Lattice gas on the bcc lattice, with a hard core and V₇

The infinite bcc lattice consists of the integer points (x, y, z) with all three coordinates even or all odd, with metric R² = x² + y² + z². Each site has an occupation n = 0 or 1, and H = Σ V nᵢnⱼ, counting each pair once, with couplings labelled by symmetry class. No two particles may form a pair of class 1, 2, 3, 4, 5 or 6.

class | R² | example | pairs per site
1 | 3 | (0,0,0) to (1,1,1) | 4
2 | 4 | (0,0,0) to (2,0,0) | 3
3 | 8 | (0,0,0) to (2,2,0) | 6
4 | 11 | (0,0,0) to (3,1,1) | 12
5 | 12 | (0,0,0) to (2,2,2) | 4
6 | 16 | (0,0,0) to (4,0,0) | 3
7 | 19 | (0,0,0) to (3,3,1) | 12

Bound the least energy per site E₀ at each density θ from 0 to close packing, for V₇ = 1.

With spatial averages θ = ⟨n⟩ and P = ⟨nᵢnⱼ⟩, the energy per site is E = 12V₇P₇. An inequality that holds in every state of a small cluster can be averaged over all the cluster's symmetry images. That makes it a linear constraint on these moments in any configuration, periodic or not. Below, a, b, c, … are the values on a cluster's sites, in order, and brackets give the classes of their pairs. Coexisting domains of two structures attain the chord between their points (θ, E). Kanamori's method proves a chord to be E₀ by writing E minus the chord as a sum of nonnegative terms.

For V₇ = 1, E = 12P₇. A search of periodic cells suggests these structures, with moments (θ, P₇):
I: the empty lattice; (0, 0); E = 0
II: particles only where 4x + y + 2z ≡ 0 mod 18 (18-site cell, space group R-3); (1/18, 0); E = 0
III: particles only where 6x + 5y + 3z ≡ 0 mod 15 (15-site cell, space group I4/m); (1/15, 1/45); E = 4/15

Chord I–II is exact, as E = 12P₇ ≥ 0.
On the 25-site cluster a (0,0,−2), b (2,0,−2), c (−1,−1,−1), d (1,−1,−1), e (3,−1,−1), f (−1,1,−1), g (1,1,−1), k (3,1,−1), l (0,−2,0), m (2,−2,0), o (−2,0,0), p (0,0,0), r (2,0,0), s (0,2,0), t (2,2,0), u (−1,−1,1), v (1,−1,1), w (3,−1,1), β (−1,1,1), γ (1,1,1), ζ (3,1,1), η (0,−2,2), κ (0,0,2), ξ (2,0,2), π (0,2,2), add these lines, whose means follow the arrows:
  4o + η + π − 2(a + c + d + e + f + g + k + l + m + p + r + s + t + u + v + w + β + γ + ζ + κ + ξ) → −36θ
  2(aw + aζ + ct + cξ + es + eκ + fm + fξ + kl + kκ + lζ + mβ + sw + tu) − (cπ + dπ + fη + gη) → 24P₇
  2(aξ + ck + cw + ef + eu + fζ + kβ + lt + ms + uζ + wβ) − (aη + aπ + lπ + sη) − 4(mo + ot + oξ) − 6bo → 0, in a further class 8, with R² = 20
  2(cζ + eβ + fw + ku) − (mπ + tη) − 3(bη + bπ) → 0, in a further class 9, with R² = 24
Over 92 allowed states the least sum is −2, so L₁ = 1 − 18θ + 12P₇ ≥ 0.
On the 26-site cluster a (0,0,−2), b (2,0,−2), c (0,2,−2), d (2,2,−2), e (−1,−1,−1), f (1,−1,−1), g (−1,1,−1), k (1,1,−1), l (3,1,−1), m (1,3,−1), o (0,−2,0), p (−2,0,0), r (0,0,0), s (2,0,0), t (0,2,0), u (2,2,0), v (−1,−1,1), w (1,−1,1), β (−1,1,1), γ (1,1,1), ζ (3,1,1), η (1,3,1), κ (0,0,2), ξ (2,0,2), π (0,2,2), ρ (2,2,2), add:
  3(e + v) − (b + c + ξ + π) − 3(a + d + f + g + k + l + m + r + s + t + u + w + β + γ + ζ + η + κ + ρ) → −52θ
  3(aζ + aη + bη + cζ + dw + dβ + fρ + gρ + lκ + lπ + mκ + mξ) + bβ + cw + fπ + gξ − (de + vρ) − 2(bv + cv + eξ + eπ) − 3(eu + uv) → 24P₇
  3(fη + gζ + lβ + mw) + aξ + aπ + bκ + bρ + cκ + cρ + dξ + dπ − 2(bp + co + oπ + pξ) − 3(el + em + vζ + vη) → 0, in class 8
  3(aρ + dκ) + 2(do + dp + oρ + pρ) − (bπ + cξ) − 3(eζ + eη + lv + mv) → 0, in class 9
Over 111 allowed states the least sum is −3, so L₂ = 3 − 52θ + 24P₇ ≥ 0.
Chord II–III is not proved: E − (24θ − 11/8) = (1/4)L₁ + (3/8)L₂ ≥ 0 falls 1/24 short, at moments (1/16, 1/96) for which no structure was found.
On a (1,1,−1), b (0,0,0), c (2,0,0), d (0,2,0), e (2,2,0), f (1,−1,1), g (−1,1,1), k (1,1,1), l (3,1,1), m (1,3,1), o (0,0,2), p (2,0,2), r (0,2,2), s (2,2,2), t (1,1,3) [all pairs excluded], only one particle fits, so L₃ = 1 − 15θ ≥ 0.
Also 1/15 − θ = (1/15)L₃, so III is close-packed.

A linear program at fixed θ also bounds E₀, starting from the range that the one-site moment leaves each term alone (Fréchet's inequalities). The table gives its bound at the θ of II and III as larger clusters are admitted, and the worst gap there, relative to |E| = 4/15 of III.

θ | 1/18 | 1/15 | gap
each term alone (Fréchet) | 0 | 0 | 100%
plus L on ≤ 15 sites | 0 | 0 | 100%
plus L on ≤ 25 sites | 0 | 1/5 | 25%
plus L on ≤ 26 sites | 0 | 7/30 | 13%

The searches whose results were kept took 0.4 s, with candidate clusters and inequalities already listed.